Local energies of the spin-½ Ising bond-alternating chain with a field along x and a field along z

Each cell n ∈ ℤ has spins aₙ and bₙ of length ½ (ħ = 1), and

H = Σₙ [aᶻₙbᶻₙ + 0.5 bᶻₙaᶻₙ₊₁ − aˣₙ − bˣₙ − aᶻₙ − bᶻₙ].

Bound the ground-state energy per cell, e, by Barta's inequality with Jastrow functions.

Bounds are rounded outwards (lower ones down, upper ones and ⟨H⟩ up), but a fraction's decimal after ≈ is rounded to the nearest. Gaps come from the printed bounds.

No off-diagonal element in the z basis is positive. The ground state is then nonnegative, so for any ψ > 0, e is an average of the local energy Hψ/ψ per cell over configurations, and at least its minimum. A pattern lists the sites in the order a₁, b₁, a₂, … and repeats.

For ψ = 1 the local energy is −1.625 on ↑↑, −1.375 on ↑↓, 0.375 on ↓↓, −1.5 on ↑↑↑↓ and −37/24 on ↑↑↑↑↑↓, and a search of all patterns finds nothing lower than −1.625.

For ψ = Πₙ u^(aᶻₙ + bᶻₙ), lowering aᶻₙ multiplies ψ by u⁻¹; lowering bᶻₙ, by u⁻¹.

pattern | local energy | at u = 4/3
↑↑ | −0.625 − u⁻¹ | −1.3750
↑↓ | −0.375 − 0.5(u⁻¹ + u) | −1.4167
↓↓ | 1.375 − u | 0.0417
↑↑↑↓ | −0.5 − 0.75u⁻¹ − 0.25u | −1.3958
↑↑↑↓↑↓ | −11/24 − (2/3)u⁻¹ − (1/3)u | −1.4028

Each piece of the local energy depends on at most two consecutive spins, so a configuration is a path through overlapping words, and the lowest is a cycle. The table shows a few, including the lowest from a search of them all, the pattern ↑↓, so e ≥ −17/12 ≈ −1.4167.

For ψ = Πₙ u^(aᶻₙ + bᶻₙ) v^(2 aᶻₙbᶻₙ) w^(2 bᶻₙaᶻₙ₊₁), lowering aᶻₙ multiplies ψ by u⁻¹ v^(−2bᶻₙ) w^(−2bᶻₙ₋₁); lowering bᶻₙ, by u⁻¹ v^(−2aᶻₙ) w^(−2aᶻₙ₊₁).

pattern | local energy | at u = 2, v = 21/25, w = 8/9
↑↑ | −0.625 − u⁻¹v⁻¹w⁻¹ | −1.2946
↑↓ | −0.375 − 0.5(u⁻¹vw + uvw) | −1.3083
↓↓ | 1.375 − uv⁻¹w⁻¹ | −1.3036
↑↑↑↓ | −0.5 − 0.25(u⁻¹v⁻¹w⁻¹ + u⁻¹v⁻¹w + u⁻¹vw⁻¹ + uvw) | −1.2911
↑↓↓↑ | −0.125 − 0.5(u⁻¹vw⁻¹ + uvw⁻¹) | −1.3063
↑↓↑↓↓↑ | −5/24 − (1/3)(u⁻¹vw⁻¹ + uvw⁻¹) − (1/6)(u⁻¹vw + uvw) | −1.3069

With words of three spins, the search finds no cycle below the pattern ↑↓, so e ≥ −157/120 ≈ −1.3083.

A matrix-product state of bond dimension 4 gives e ≤ −1.289429. Each row below optimizes one factor for every product of z components of its type. Distances count places in the order above. The factors printed above were simplified, so a row of the same type can do better. A gap is the distance to −1.289429 as a fraction of |e| ≈ 1.289429.

products | factors | e ≥ | gap | some lowest patterns | ⟨H⟩ in ψ | time
one site | 2 | −1.406 | 9.0% | ↑↑, ↑↓, ↓↑ | −1.190 | 0.01 s
pairs, distance ≤ 1 | 4 | −1.302 | 0.97% | ↑↑, ↑↓, ↓↑ | −1.28898 | 0.01 s
pairs, distance ≤ 2 | 6 | −1.2931 | 0.28% | ↑↑, ↑↓, ↓↑ | −1.28931 | 0.02 s
pairs, distance ≤ 3 | 8 | −1.2931 | 0.28% | ↑↑, ↑↓, ↓↑ | −1.28930 | 0.03 s
pairs, distance ≤ 4 | 10 | −1.2930 | 0.28% | ↓↓, ↑↑↑↓, ↑↑↓↑ | −1.28930 | 0.06 s
pairs, distance ≤ 5 | 12 | −1.2928 | 0.26% | ↓↓, ↑↑↑↓, ↑↑↓↑ | −1.28939 | 0.1 s
pairs, distance ≤ 6 | 14 | −1.2928 | 0.26% | ↑↑↑↓, ↑↑↓↑, ↑↑↑↑↑↓ | not computed | 0.4 s
degree ≤ 4, distance ≤ 2 | 8 | −1.28987 | 0.034% | ↑↑, ↑↓, ↓↑ | −1.28942 | 0.05 s
degree ≤ 4, distance ≤ 3 | 16 | −1.28959 | 0.012% | ↑↑, ↑↓, ↓↑ | −1.289429 | 0.1 s

So local energies and that state give −1.28959 ≤ e ≤ −1.289429. The lower bound comes from the optimized factors of the row “degree ≤ 4, distance ≤ 3”, by a separate certificate that is not printed. For comparison, locally translation-invariant density matrices on seven spins give e ≥ −1.289431 (0.4 s). Altogether, with those density matrices, −1.289431 ≤ e ≤ −1.289429.